Is there a complete gap above band 2 of a rectangular lattice with plane group p2gg?

An atom in the infinite continuum has H = −∇² + V with

V = −5 sin x sin 2y + 4 sin 2x sin y.

The coordinates are the phases bᵢ·r of the cell's reciprocal basis, so ∇² = ∂x² + 0.75∂y², with energies in units of ħ²b₁²/2m. Reciprocal vectors G = (h, j) have integer entries, and |G|² = h² + 0.75j². Bound Δ = min E₃(k) − max E₂(k), over the whole Brillouin zone of the primitive cell.

Bounds are rounded outwards (lower ones down, upper ones up), and squared distances are rounded up. Percentages and bounds on Δ come from the printed numbers, unless marked “before rounding” or “by slope”.

Term by term V ≥ −(5×1 + 4×1) = −9, and subdividing the cell proves V ≥ v = −6.95. Treated as separate oscillators (uncertified), the wells give no gap above band 2, to the digits shown.

well at (in units of π) | per primitive cell | V | curvatures κ | quanta √(2κ) | lowest level
(0.68, 0.29) | 4 | −6.95 | 11.9, 18.0 | 4.88, 6.00 | −1.51

Symmetry and time reversal leave 1/4 of the zone, a quadrilateral with corners Γ = (0, 0), Y = (0, 1/2), X = (1/2, 0) and S = (1/2, 1/2), where |k|² ≤ 7/16. Plane waves up to a cutoff give upper bounds. On the rest H(k) ≥ d(G) = (|G| − |k|max)² − 6.95. If every d exceeds −2, subtracting Σ V|G⟩⟨G|V/(d + 2) over them (Schur) gives a lower matrix, whose levels below −2 are lower bounds at every k. Where a coarse search puts the edges, the two matrices give:

G² up to | waves | least d | E₂ at Γ | E₃ at Γ
3 | 11 | (√4 − 0.661)² − 6.95 ≈ −5.2 | ≤ −1.0142, no lower bound | ≤ −0.5871, no lower bound
6.75 | 23 | (√7 − 0.661)² − 6.95 ≈ −3.0 | ≤ −1.5260, no lower bound | ≤ −1.4400, no lower bound
13 | 51 | (√15.75 − 0.661)² − 6.95 ≈ 4.0 | [−2.2156, −2.1010] | [−2.2031, −2.0503]
27 | 95 | (√27.75 − 0.661)² − 6.95 ≈ 14.3 | [−2.1469, −2.1451] | [−2.1084, −2.1038]
49 | 179 | (√49.75 − 0.661)² − 6.95 ≈ 33.9 | [−2.1461686, −2.1461633] | [−2.106431, −2.106416]
81.75 | 295 | (√82.75 − 0.661)² − 6.95 ≈ 64.2 | [−2.1461671, −2.1461670] | [−2.1064263, −2.1064262]

With 295 waves, the symmetry points and corners show that Δ ≤ −2.1064 + 2.1462 = 0.0398:

k | levels for V = 0 | lower bands, roughly | E₂ | E₃
Γ | 0, 3/4 (×2) | −2.249 | [−2.1462, −2.1461] | [−2.1065, −2.1064]
Y | 3/16 (×2), 19/16 (×4) | −2.209 | [−2.2086, −2.2085] | [−2.0761, −2.0760]
X | 1/4 (×2), 1 (×4) | −2.195 | [−2.1951, −2.1950] | [−2.0918, −2.0917]
S | 7/16 (×4) | −2.190 | [−2.1902, −2.1901] | [−2.0976, −2.0975]

In between, use that H(k) − |k|² is affine in k. Cut the domain into six cells and freeze the two lowest states of each centre. Their top Ritz value is at least E₂ and convex in k, so the corners prove E₂ ≤ −2.1067:

corners | top Ritz value there
Γ, (0, 1/4), (1/4, 1/4) | −2.1102, −2.1563, −2.1390
Γ, (1/4, 0), (1/4, 1/4) | −2.1067, −2.1421, −2.1418
(0, 1/4), Y, (1/4, 1/4) | −2.1589, −2.1807, −2.1359
(1/4, 0), X, (1/4, 1/4) | −2.1456, −2.1562, −2.1350
(1/4, 1/4), Y, S | −2.1508, −2.1404, −2.1135
(1/4, 1/4), X, S | −2.1391, −2.1331, −2.1283

For E₃, cut the domain afresh, and in each cell add to the lower matrix a large multiple of the projector on the centre's two lowest states. That has rank two, so the least eigenvalue μ is still at most E₃. For any point c, μ − |k − c|² is concave in k, so its least value at the corners bounds the whole cell. With rounded entries this gives E₃ ≥ −2.1548:

corners | μ there | c | squared distance to c | least difference
Γ, Y, (1/4, 1/4) | −2.1184, −2.0821, −2.0992 | (0.03, 0.2) | 0.0309, 0.0684, 0.0503 | −2.1505
Γ, (1/4, 0), (1/4, 1/4) | −2.1098, −2.1061, −2.1006 | (0.12, 0.11) | 0.0235, 0.0260, 0.0316 | −2.1333
(1/4, 0), X, (1/4, 1/4) | −2.1041, −2.0994, −2.1062 | (0.37, 0.13) | 0.0271, 0.0296, 0.0252 | −2.1314
(1/4, 1/4), Y, (1/4, 1/2) | −2.1011, −2.0797, −2.0877 | (0.15, 0.35) | 0.0175, 0.0394, 0.0269 | −2.1191
(1/4, 1/4), (1/4, 1/2), S | −2.0982, −2.0896, −2.1082 | (0.39, 0.39) | 0.0343, 0.0287, 0.0212 | −2.1325
(1/4, 1/4), X, S | −2.1018, −2.1033, −2.1103 | (0.48, 0.26) | 0.0530, 0.0511, 0.0436 | −2.1548

Conversely, E₂ ≥ −2.1461671 at Γ and E₃ ≤ −2.1064262 there too, so Δ ≤ 0.0397409. The slack is the distance to that, as a share of its size. Now bisect the worst cell repeatedly, each half keeping its parent's bound if that is better. Here the corner values and distances aren't rounded. For comparison, the last column uses only that √(E + 6.95) has slope at most 1 in k, with at least as many cells.

cells | max E₂ ≤ | min E₃ ≥ | Δ ≥ | slack | time | Δ ≥, by slope
2 + 2 | −2.0005 | −2.2311 | −0.2306 | 680% | 0.1 s | −3.1146
6 + 6 | −2.1067 | −2.1542 | −0.0475 | 220% | 0.4 s | −1.9632
24 + 24 | −2.1435 | −2.1131 | 0.0304 | 24% | 1.8 s | −0.9659
100 + 100 | −2.1461670 | −2.1064273 | 0.0397397 | 0.0030% | 7.4 s | −0.4476

So 0.0397397 ≤ Δ ≤ 0.0397409, and the gap is complete. Before rounding, the cutoff's uncertainty in the two levels behind the upper bound makes up 1.7% of this interval. Discarding the cells whose bounds rule them out puts the maximum within 0.00049 of Γ and the minimum within 0.013 of Γ, up to symmetry.

The same proof at other depths gives:

V scaled by | max E₂ | min E₃ | Δ
0.25 | [0.4652, 0.4653] | [0.2754, 0.2755] | [−0.1899, −0.1897]
0.5 | [−0.2409, −0.2408] | [−0.2581, −0.2578] | [−0.0173, −0.0169]
0.75 | [−1.1376, −1.1374] | [−1.0974, −1.0973] | [0.0400, 0.0403]
1 | [−2.1461671, −2.1461670] | [−2.1064273, −2.1064262] | [0.0397397, 0.0397409]

The gap opens between 0.5 and 0.75 times this depth.